Order of two Bloch levels at k = (1/2, 0, 1/2) in a body-centred tetragonal lattice with space group I4₁/amd

A particle in the infinite continuum has H = −∇² + V, with

V = −0.6 C₁
C₁ = cos x cos z − sin y sin z

The coordinates are the phases bᵢ·r of the conventional cell's reciprocal basis, so ∇² = ∂x² + ∂y² + 1.5∂z², with energies in units of ħ²b₁²/2m. Reciprocal vectors G = (h, j, l) have integer entries with h + j + l even, and |G|² = h² + j² + 1.5l².

At Bloch vector k = (1/2, 0, 1/2), sector A is even under (x, y, z) → (−x, y + π, −z) and (x, −y + π, z). Sector B is even under (x, −y + π, z), and odd under (−x, y + π, −z). Bound their lowest levels, E_A and E_B, and Δ = E_B − E_A.

Bounds are rounded outwards (lower ones down, upper ones up). Percentages, and bounds on Δ for this V, come from the printed numbers.

Term by term V ≥ −(0.6×2) = −1.2, and subdividing the cell proves V ≥ v = −0.849.

Sector A has symmetrized waves of kinetic energy 0.625, 1.625, 2.625, …, of which ten are needed.

function | kinetic energy t | mean square
f₁ = cos(x/2 + z/2) | 0.625 | 1/2
f₂ = sin(x/2 − z/2) sin y | 1.625 | 1/4
f₃ = cos(3x/2 − z/2) | 2.625 | 1/2
f₄ = sin(3x/2 + z/2) sin y | 3.625 | 1/4
f₅ = cos(x/2 − 3z/2) | 3.625 | 1/2
f₆ = cos(x/2 + z/2) cos 2y | 4.625 | 1/4
f₇ = sin(x/2 + 3z/2) sin y | 4.625 | 1/4
f₈ = cos(3x/2 + 3z/2) | 5.625 | 1/2
f₉ = sin(3x/2 − 3z/2) sin y | 6.625 | 1/4
f₁₀ = cos(x/2 − 3z/2) cos 2y | 7.625 | 1/4

C₁f₁ = (1/4) f₁ + (1/2) f₂ + (1/4) f₃ + (1/4) f₅ − (1/2) f₇ + (1/4) f₈
Vf₁ = −0.15 f₁ − 0.3 f₂ − 0.15 f₃ − 0.15 f₅ + 0.3 f₇ − 0.15 f₈
C₁f₂ = (1/4) f₁ − (1/4) f₂ + (1/4) f₄ − (1/4) f₅ − (1/4) f₆ − (1/4) f₇ + (1/4) f₉ + (1/4) f₁₀
Vf₂ = −0.15 f₁ + 0.15 f₂ − 0.15 f₄ + 0.15 f₅ + 0.15 f₆ + 0.15 f₇ − 0.15 f₉ − 0.15 f₁₀

So f₁ has energy θ = 0.625 − 0.15 = 0.475, and squared couplings (after normalization) w₂ = 0.3²/2 = 0.045, w₃ = 0.15² = 0.0225, w₅ = 0.15² = 0.0225, w₇ = 0.3²/2 = 0.045 and w₈ = 0.15² = 0.0225. Orthogonal to f₁ and f₂, H ≥ t + v ≥ 2.625 − 0.849 = 1.776. So E = 0.398 is a lower bound if the Schur complement of H − E on f₁ and f₂ is nonnegative. Each other function lowers that by at most the product of its couplings over t + v − E, which leaves 1/2 × [[a, b], [b, c]], with
a = 0.077 − 0.0225/1.378 − 0.0225/2.378 − 0.045/3.378 − 0.0225/4.378 ≥ 0.0327
c = 0.6885 − 0.03375/2.378 − 0.0225/3.378 − 0.01125/5.378 − 0.01125/6.378 ≥ 0.6637
|b| = |−0.15 + 0.0225/2.378 − 0.0225/3.378| ≤ 0.1472
As a > 0 and ac ≥ b², E_A ≥ 0.398. From above, f₁ + u f₂ has energy (0.475 − 0.3 u + 0.8875 u²)/(1 + 0.5 u²), and u = 0.22 gives E_A ≤ 0.442.

Sector B starts at t = 0.625, 1.625, 2.625, …, of which ten are needed.

function | t | mean square
g₁ = sin(x/2 + z/2) | 0.625 | 1/2
g₂ = cos(x/2 − z/2) sin y | 1.625 | 1/4
g₃ = sin(3x/2 − z/2) | 2.625 | 1/2
g₄ = cos(3x/2 + z/2) sin y | 3.625 | 1/4
g₅ = sin(x/2 − 3z/2) | 3.625 | 1/2
g₆ = sin(x/2 + z/2) cos 2y | 4.625 | 1/4
g₇ = cos(x/2 + 3z/2) sin y | 4.625 | 1/4
g₈ = sin(3x/2 + 3z/2) | 5.625 | 1/2
g₉ = cos(3x/2 − 3z/2) sin y | 6.625 | 1/4
g₁₀ = sin(x/2 − 3z/2) cos 2y | 7.625 | 1/4

C₁g₁ = −(1/4) g₁ − (1/2) g₂ + (1/4) g₃ − (1/4) g₅ + (1/2) g₇ + (1/4) g₈
Vg₁ = 0.15 g₁ + 0.3 g₂ − 0.15 g₃ + 0.15 g₅ − 0.3 g₇ − 0.15 g₈
C₁g₂ = −(1/4) g₁ + (1/4) g₂ + (1/4) g₄ + (1/4) g₅ + (1/4) g₆ + (1/4) g₇ + (1/4) g₉ − (1/4) g₁₀
Vg₂ = 0.15 g₁ − 0.15 g₂ − 0.15 g₄ − 0.15 g₅ − 0.15 g₆ − 0.15 g₇ − 0.15 g₉ + 0.15 g₁₀

Here θ = 0.625 + 0.15 = 0.775, and w₂ = 0.3²/2 = 0.045, w₃ = 0.15² = 0.0225, w₅ = 0.15² = 0.0225, w₇ = 0.3²/2 = 0.045 and w₈ = 0.15² = 0.0225. Keeping g₁ and g₂, with E = 0.662 below 2.625 − 0.849:
a = 0.113 − 0.0225/1.114 − 0.0225/2.114 − 0.045/3.114 − 0.0225/4.114 ≥ 0.0622
c = 0.4065 − 0.03375/2.114 − 0.0225/3.114 − 0.01125/5.114 − 0.01125/6.114 ≥ 0.3792
|b| = |0.15 + 0.0225/2.114 − 0.0225/3.114| ≤ 0.1535
As a > 0 and ac ≥ b², E_B ≥ 0.662. From above, g₁ + u g₂ has energy (0.775 + 0.3 u + 0.7375 u²)/(1 + 0.5 u²), and u = −0.4 gives E_B ≤ 0.716.

So far 0.22 ≤ Δ ≤ 0.318, which already puts A lower. Now let P project on a sector's n functions of least kinetic energy, listed above or not. Ritz's upper bound ignores the rest. Schur's lower bound keeps the couplings to them, but lowers V to −0.849 among them. Aronszajn's lowers W = V + 0.849 ≥ 0 to WP(PWP)⁻¹PW, and also bounds the second level, which Temple's inequality needs.

sector | n | Ritz (upper) | Schur | Aronszajn | Temple | (upper − best lower)/splitting | time
A | 1 | 0.48 | 0.33 | 0.35 | 0.11 | 48% | 4 ms
A | 3 | 0.432 | 0.403 | 0.404 | 0.357 | 10% | 4 ms
A | 7 | 0.4134 | 0.4078 | 0.4080 | 0.3949 | 2.0% | 4 ms
A | 17 | 0.408786 | 0.408727 | 0.408728 | 0.408325 | 0.021% | 4 ms
A | 41 | 0.40873153 | 0.40873149 | 0.40873149 | 0.40873110 | 1.5×10⁻⁵% | 7 ms
B | 1 | 0.78 | 0.53 | 0.56 | −0.02 | 81% | 2 ms
B | 3 | 0.705 | 0.672 | 0.673 | 0.585 | 12% | 2 ms
B | 7 | 0.6852 | 0.6789 | 0.6791 | 0.6515 | 2.2% | 2 ms
B | 17 | 0.680020 | 0.679945 | 0.679947 | 0.679112 | 0.027% | 3 ms
B | 41 | 0.67995188 | 0.67995183 | 0.67995183 | 0.67995081 | 1.8×10⁻⁵% | 4 ms

Hence 0.27122030 ≤ Δ ≤ 0.27122039, and A is lower. Among all the levels at this k (uncertified), E_A is band 1 and E_B is band 2.

First-order perturbation theory gives Δ = 0.3. Second order gives 0.475 − 0.045/1 − 0.0225/2 − 0.0225/3 − 0.045/4 − 0.0225/5 ≈ 0.3955 for A, which is provably too low, by about 4.9% of |Δ|. For B it gives 0.775 − 0.045/1 − 0.0225/2 − 0.0225/3 − 0.045/4 − 0.0225/5 ≈ 0.6955, which is provably too high, by about 5.7% of |Δ|.

With λV in place of V, second order predicts Δ ≈ 0.3 λ.

λ | predicted | certified Δ
−1 | −0.300 | [−0.272, −0.271]
0.25 | 0.0750 | [0.0745, 0.0746]
0.5 | 0.150 | [0.146, 0.147]
1 | 0.300 | [0.271, 0.272]
2 | 0.600 | [0.416, 0.417]
4 | 1.20 | [0.455, 0.456]